A two-dimensional exciton near a dielectric interface in a magnetic field

At the distance d = 0.25 begins a medium with 3 times the permittivity, so v = 1/r − 0.5/√(r² + 0.25). In excitonic units the relative motion in the continuum plane has H = −½∇² + V, with V = −v + 0.005r² for equal masses and zero pseudomomentum in a field B = 0.2. Enclose E, the third level with angular momentum m = 0.

Bounds are rounded outwards (lower ones down, upper ones up), and coefficients so as to raise the parabola. Gaps and percentages come from the printed numbers.

Near 0, v ≈ 1/r − 1, and far out v ≈ 0.5/r + 0.0625/r³. Since V ≥ −1/r, the Coulomb level with two nodes, n = 5/2, gives E ≥ −1²/(2·2.5²) = −2/25. V is concave in r², so it lies below the parabola −0.1124 + 0.005839r² that touches at r = 6.7. Its frequency is ω = √0.011678, so E ≤ −0.1124 + 5ω ≤ 0.428.

Some values, each from the unrounded v:
r | r·v | V | parabola
0.2 | 0.814 | −4.07 | −0.112
0.6 | 0.616 | −1.02 | −0.110
1 | 0.553 | −0.548 | −0.107
3 | 0.507 | −0.124 | −0.0598
4 | 0.504 | −0.0460 | −0.0190
6 | 0.502 | 0.0964 | 0.0978
8 | 0.501 | 0.257 | 0.261
10 | 0.501 | 0.450 | 0.472
30 | 0.500 | 4.48 | 5.14

Temple's E ≥ ⟨H⟩ − variance/(ρ − ⟨H⟩) needs a floor ρ under all but three levels of m = 0. Counting nodes in a staircase below V gives ρ = 0.486.

Lehmann's and Ritz's bounds from (1 + (α − 2)r)exp(−αr), with a geometric sequence of α chosen afresh in each row. The moments (uncertified) are Ritz's, and the variance is that of the mixture with the highest Temple bound. Gaps are relative to the last ⟨v⟩.
functions | first α | ratio | ⟨r⟩ | ⟨v⟩ | variance | lower | upper | gap/⟨v⟩ | seconds, given the α
3 | 0.54 | 1.3 | 6.15 | 0.265 | 0.023 | 0.17 | 0.32 | 0.75 | 0.04
4 | 0.7 | 1.2 | 5.99 | 0.198 | 0.0050 | 0.260 | 0.286 | 0.13 | 0.05
5 | 0.7 | 1.3 | 5.81 | 0.198 | 0.0033 | 0.264 | 0.281 | 0.085 | 0.05
7 | 0.7 | 1.2 | 5.58 | 0.199 | 7.2e-4 | 0.2715 | 0.2740 | 0.013 | 0.07
10 | 0.6 | 1.2 | 5.60 | 0.199 | 3.1e-5 | 0.27343 | 0.27355 | 6.0e-4 | 0.1
14 | 0.5 | 1.2 | 5.60 | 0.199 | 3.8e-6 | 0.273518 | 0.273536 | 9.0e-5 | 0.1
19 | 0.4 | 1.2 | 5.60 | 0.199 | 2.5e-6 | 0.2735259 | 0.2735346 | 4.4e-5 | 0.2

So 0.2735259 ≤ E ≤ 0.2735346. Half of the variance comes from r < 6.0 with three functions, and from r < 10 with 19. Relative to ⟨v⟩, the earlier lower bound falls short of the best upper one by 178% (Coulomb).

Varying d:
d | parabola | lower | upper
0.0875 | 0.4281 | 0.29018 | 0.29022
0.175 | 0.4281 | 0.27893 | 0.27896
0.25 | 0.428 | 0.27352 | 0.27354
0.35 | 0.4278 | 0.26844 | 0.26846
0.7 | 0.4266 | 0.25552 | 0.25555